A one-dimensional cluster ABC with contact forces

The real line holds one particle A of mass 2, one particle B of mass 3 and a fixed centre C. H = Σpᵢ²/2mᵢ + Σgᵢⱼδ(xᵢ − xⱼ) over three pairs (ħ = 1), where g(AB) = −1, g(AC) = −2 and g(BC) = −2. Is ABC stable, and where is the bottom E of its spectrum?

Decimal bounds, including those on the margin of stability, are rounded outwards (lower ones down, upper ones up). Percentages come from the printed bounds.

A pair of reduced mass μ has the cusp exp(−κ|x|), with κ = −μg: κ(AB) = 1 × 6/5 = 6/5, κ(AC) = 2 × 2 = 4 and κ(BC) = 2 × 3 = 6. So AB is bound at −½ × 6/5 × 1 = −3/5, AC is bound at −½ × 4 × 2 = −4 and BC is bound at −½ × 6 × 2 = −6.

Share each particle's kinetic energy equally among its attractive pairs (two for A, two for B), which then have reduced masses μ(AB) = 12/5, μ(AC) = 4 and μ(BC) = 6. That gives E ≥ −Σμg²/2 = −106/5 = −21.2000.

Barta: E is at least the least Hψ/ψ of any positive ψ. The product ψ of the three cusps cancels every δ, and decays in each gap at the rate a = Σκ of the pairs spanning it. With vᵢ = −∂ᵢ ln ψ/mᵢ, the three orderings up to reflection have
ordering | a | v | Hψ/ψ = −Σ½mv² | probability
ABC | 26/5, 10 | −13/5, −8/5, 0 | −169/25 − 96/25 = −53/5 | 9/28
ACB | 26/5, 36/5 | −13/5, 0, 12/5 | −169/25 − 216/25 = −77/5 | 25/56
BAC | 36/5, 10 | −12/5, −7/5, 0 | −216/25 − 49/25 = −53/5 | 13/56
The least value, in ACB, proves E ≥ −77/5 = −15.4000. The probabilities go as 1/Πa, and averaging gives E ≤ −446/35 ≤ −12.7428.

The v need not be a gradient. Squaring ∂ᵢ + mᵢvᵢ proves E ≥ −max Σ½mv² whenever the separation speeds of two neighbours, before and after their exchange, add up to at least −2g: 2 for AB, 4 for AC and 4 for BC. The centre C keeps v = 0. The optimum rounds to this, with v reversed and negated in mirror images.
ordering | v | Σ½mv²
ABC | −2.83, −1.81, 0 | 12.92305
ACB | −2.37, 0, 2.19 | 12.81105
BAC | −2.61, −1.63, 0 | 12.87505
In ACB, for instance, AC has 2.37 + 1.63 = 4 with CAB and CB has 2.19 + 1.81 = 4 with ABC. Hence E ≥ −12.92305.

For an upper bound, let the rate in a gap depend freely on the two groups that it separates: a = 5.1 for A–BC, 7 for B–AC and 10.4 for C–AB.
ordering | probability | v | Σ½mv² | contacts Σga
ABC | 0.3111 | −2.55, −53/30, 0 | 11.18 | −5.1 − 20.8 = −25.9
ACB | 0.4622 | −2.55, 0, 7/3 | 14.67 | −10.2 − 14 = −24.2
BAC | 0.2267 | −7/3, −1.7, 0 | 11.06 | −7 − 20.8 = −27.8
The unrounded entries give E ≤ −12.7787, and sums of 3, 8 and 24 such functions give −12.7904, −12.8089 and −12.8129 (0.44 s).

Against E ≤ −12.8129, relative gaps are 65% for shared kinetic energy, 20% for Barta and 0.35% for the unrounded v, whose bound is −12.8575 (5 ms). Uncertified, the optimum's multipliers (and the trial state) give probability 0.494 (0.476) to ACB, 0.294 (0.304) to ABC and 0.212 (0.220) to BAC, while ⟨δ⟩ is 3.32 (3.24) for AB, 4.69 (4.69) for AC and 6.50 (6.51) for BC.

Thresholds are −6 for A + BC, −4 for B + AC and −3/5 for C + AB. So ABC is stable, by at least 6.8129 and at most 6.8575, against A + BC.